3 + 2 unequal charges on the sphere S² with the Riesz repulsion 1/r²

5 classical particles lie on the unit sphere in ℝ³: 3 of kind A with charge q = 1 and 2 of kind B with charge q = 2. A pair at chord distance r has the energy qq′ times 1/r². Enclose the lowest total energy E₀.

Bounds are rounded outwards (lower ones down, upper ones up). Unless stated otherwise, gaps come from the printed bounds.

With t = x·y = 1 − r²/2, two unit charges have f(t) = 1/(2 − 2t). The zonal polynomials of S² are P₁ = t, P₂ = (3t² − 1)/2, P₃ = (5t³ − 3t)/2, P₄ = (35t⁴ − 30t² + 3)/8, … By the addition theorem, Σ_ij z_i z_j P_k(t_ij) ≥ 0 for any weights z.

First take z = q. Then any h = Σ c_k P_k ≤ f with c₁, c₂, … ≥ 0 gives E₀ ≥ [49c₀ − 11h(1)]/2, as Σq = 7 and Σq² = 11. That is the Delsarte–Yudin problem for M = 49/11 ≈ 4.455 equal particles. If their low multipoles vanished, a particle's partners would have Σ t^j = M⟨t^j⟩ − 1, with the uniform average ⟨t^j⟩, that is −1, 0.4848, −1, … The best h of degree m touches f at the nodes t of their Gauss or Radau rule, with weights w, and proves 5.5 Σ w f. The table uses the unrounded t and w.
m | t (w) | f(t) | lower bound
1 | −11/38 (3.45) | 0.3878 | 7.367
2 | −1 (0.35), −0.210 (3.11) | 0.2500, 0.4133 | 7.539

A single h touches f at the same t for all pairs, whatever their charges. Instead give pairs of the kinds a and b their own h_ab = c_ab + Σ G_k[a, b] P_k ≤ f. If the matrices G_k are positive semidefinite, each multipole term T_k = ½ Σ_ij q_i q_j G_k[a_i, a_j] P_k(t_ij) is nonnegative, and E is a constant plus Σ_pairs qq′(f − h_ab) + Σ T_k. A certificate of degree 2, checked in interval arithmetic, is
h_AA = 0.60369 + 0.5715 P₁ + 0.2178 P₂
h_AB = 0.55609 + 0.4286 P₁ + 0.1225 P₂
h_BB = 0.50259 + 0.3215 P₁ + 0.0689 P₂
The G_k pass an exact positivity test, with determinants 3.9×10⁻⁵, 1.7×10⁻⁷. The constant is qq′c_ab for each pair, less ½q² Σ_k G_k[a, a] for each particle:
E₀ ≥ 3 × 0.60369 + 12 × 0.55609 + 4 × 0.50259 − 1.5 × 0.7893 − 4 × 0.3904 = 7.74896.

Semidefinite programs give the best certificates. The middle columns are the dual optimum's nearest shell with at least 0.05 partners, as t (partners), and are uncertified.
degree | A around A | A around B | B around B | lower bound | seconds
1 | −0.098 (2) | −0.268 (3) | −0.464 (1) | 7.464 | 0.07
2 | 0.125 (1.48) | −0.167 (2.8) | −0.556 (1) | 7.7499 | 0.09
3 | 0.125 (1.48) | −0.167 (2.8) | −0.556 (1) | 7.7499 | 0.1
6 | 0.125 (1.43) | −0.167 (2.87) | −0.556 (0.91) | 7.7499 | 0.2
12 | 0.115 (1.55) | −0.167 (2.72) | −0.51 (1) | 7.7506 | 0.5

The best of 800 numerical descents (point group C2v) has its nearest pairs in these ranges (up to four in a row).
pairs | t (partners) | energy of all such pairs
A around A | 0.18 (1.33), −0.93 (0.67) | 1.4817
A around B | −0.09 (2), −0.47 (1) | 5.0455
B around B | −0.56 (1) | 1.2828
So 7.7506 ≤ E₀ ≤ 7.8100. Relative to the upper bound, the gap is 3.5% with a single h of degree 2, and with matrices 4.4% at degree 1, 0.77% at 2, 0.77% at 3, 0.77% at 6 and 0.76% at 12.

From unrounded values, the last gap comes from f − h on AB pairs (50%), T₂ (21%), f − h on AA pairs (19%), T₇ (9%) and other terms, each no larger (1% in all).